The hyperfine ground state of a quantum dot with 185 nuclei

A spin 1/2, S₁, has H = Σ A S₁·I (model values, MHz) with 1 × ¹¹⁵In (I = 9/2, A = 60), 4 × ⁷¹Ga (I = 3/2, A = 40), 6 × ⁷¹Ga (I = 3/2, A = 12), 24 × ¹¹⁵In (I = 9/2, A = 10), 50 × ⁷¹Ga (I = 3/2, A = 6) and 100 × ⁷¹Ga (I = 3/2, A = 3). Bound the lowest energy E₀.

Bounds are rounded outwards (lower ones down, upper ones up), term by term in the sums for δ and for the coupled state. Errors come from the printed bounds.

E₀ is at least the sum of the minima of H's parts, and for spins a ≤ b a dot product lies between −a(b+1) and ab. Nucleus by nucleus, E₀ ≥ −60×(1/2)×(9/2 + 1) − 4×40×(1/2)×(3/2 + 1) − 6×12×(1/2)×(3/2 + 1) − 24×10×(1/2)×(9/2 + 1) − 50×6×(1/2)×(3/2 + 1) − 100×3×(1/2)×(3/2 + 1) = −1865.

Call the groups' total spins S₂ to S₇. A star of bonds has no sign problem, so by Perron–Frobenius the ground state has each at its largest size, K = 9/2 for S₂, 4×3/2 = 6 for S₃, 6×3/2 = 9 for S₄, 24×9/2 = 108 for S₅, 50×3/2 = 75 for S₆ and 100×3/2 = 150 for S₇. Lieb–Mattis gives its total spin, S = |9/2 + 6 + 9 + 108 + 75 + 150 − 1/2| = 352. The collinear state gives E₀ ≤ −(1/2)×(60×9/2 + 40×6 + 12×9 + 10×108 + 6×75 + 3×150) = −1299, and group by group E₀ ≥ −60×(1/2)×(9/2 + 1) − 40×(1/2)×(6 + 1) − 12×(1/2)×(9 + 1) − 10×(1/2)×(108 + 1) − 6×(1/2)×(75 + 1) − 3×(1/2)×(150 + 1) = −1364.5.

Slice the couplings into nested layers, each with one coupling to a sum of spins S(…):
  20 S₁·S₂ ≥ −20×(1/2)×(9/2 + 1) = −55
  28 S₁·S(2,3) ≥ −28×(1/2)×(21/2 + 1) = −161
  2 S₁·S(2,3,4) ≥ −2×(1/2)×(39/2 + 1) = −20.5
  4 S₁·S(2,3,4,5) ≥ −4×(1/2)×(255/2 + 1) = −257
  3 S₁·S(2…6) ≥ −3×(1/2)×(405/2 + 1) = −305.25
  3 S₁·S(2…7) ≥ −3×(1/2)×(705/2 + 1) = −530.25
So E₀ ≥ −1329.

For spin 1/2 and A > 0 the ground state has every group up and the central spin down, mixed with single flip-flops. Its energy is −ΣAK/2 − δ, where the secular equation reads δ = Σ A²K/(2ΣAK + 2δ − A). Here 2ΣAK = 5196 and A²K = 60²×9/2 = 16200, 40²×6 = 9600, 12²×9 = 1296, 10²×108 = 10800, 6²×75 = 2700, 3²×150 = 1350. The right side falls with δ, so upper and lower bounds alternate, starting from half the largest A:
  δ ≤ 30 gives δ ≥ 16200/5196 + 9600/5216 + 1296/5244 + 10800/5246 + 2700/5250 + 1350/5253 ≥ 3.117 + 1.84 + 0.247 + 2.058 + 0.514 + 0.256 = 8.032
  δ ≥ 8.032 gives δ ≤ 16200/5152.064 + 9600/5172.064 + 1296/5200.064 + 10800/5202.064 + 2700/5206.064 + 1350/5209.064 ≤ 3.145 + 1.857 + 0.25 + 2.077 + 0.519 + 0.26 = 8.108
So E₀ ≥ −(5196/4 + 8.108) = −1307.108, and E₀ ≤ −1307.032.

From above, couple spins of sizes a and b to c (a ⊗ b → c), step by step. In a coupled state Sᵢ acts as gᵢS(X) (projection theorem), with g = 1 at first. Joining X to Y adds the energy G times the product S(X)·S(Y), where G = Σ A gᵢgⱼ over the bonds between them:
  Align S(2…6) to 405/2: g = 1/45 for spin 9/2, 4/135 for spin 6, 2/45 for spin 9, 10/27 for spin 75 and 8/15 for spin 108.
  S₁ with S(2…6), 1/2 ⊗ 405/2 → 202: product (41006 − 0.75 − 41208.75)/2 = −101.75, G = 60×(1/45) + 40×(4/135) + 12×(2/45) + 10×(8/15) + 6×(10/27) = 1432/135, energy < −1079.3; g scales by (0.75 − 101.75)/41006 = −1/406 and 407/406.
  S(1…6) with S₇, 202 ⊗ 150 → 352: product (124256 − 41006 − 22650)/2 = 30300, G = 3×(−1/406) = −3/406, energy < −223.8.
So E₀ ≤ −1079.3 − 223.8 = −1303.1, with S = 352.

Diagonalizing 7 states certifies −1307.1034 ≤ E₀ ≤ −1307.1033 MHz. Measured from the upper end, and relative to the 8.1033 that it gains below the collinear state, the errors are 6885% for nuclei, 708% for groups, 270% for layers, 0.058% for δ's lower bound on E₀ and 49% for the coupled state. At total Sᶻ = 352, ⟨Sᶻ⟩ ≈ −0.497 for S₁, 4.499 for S₂, 5.999 for S₃, 9.000 for S₄, 107.999 for S₅, 75.000 for S₆ and 150.000 for S₇.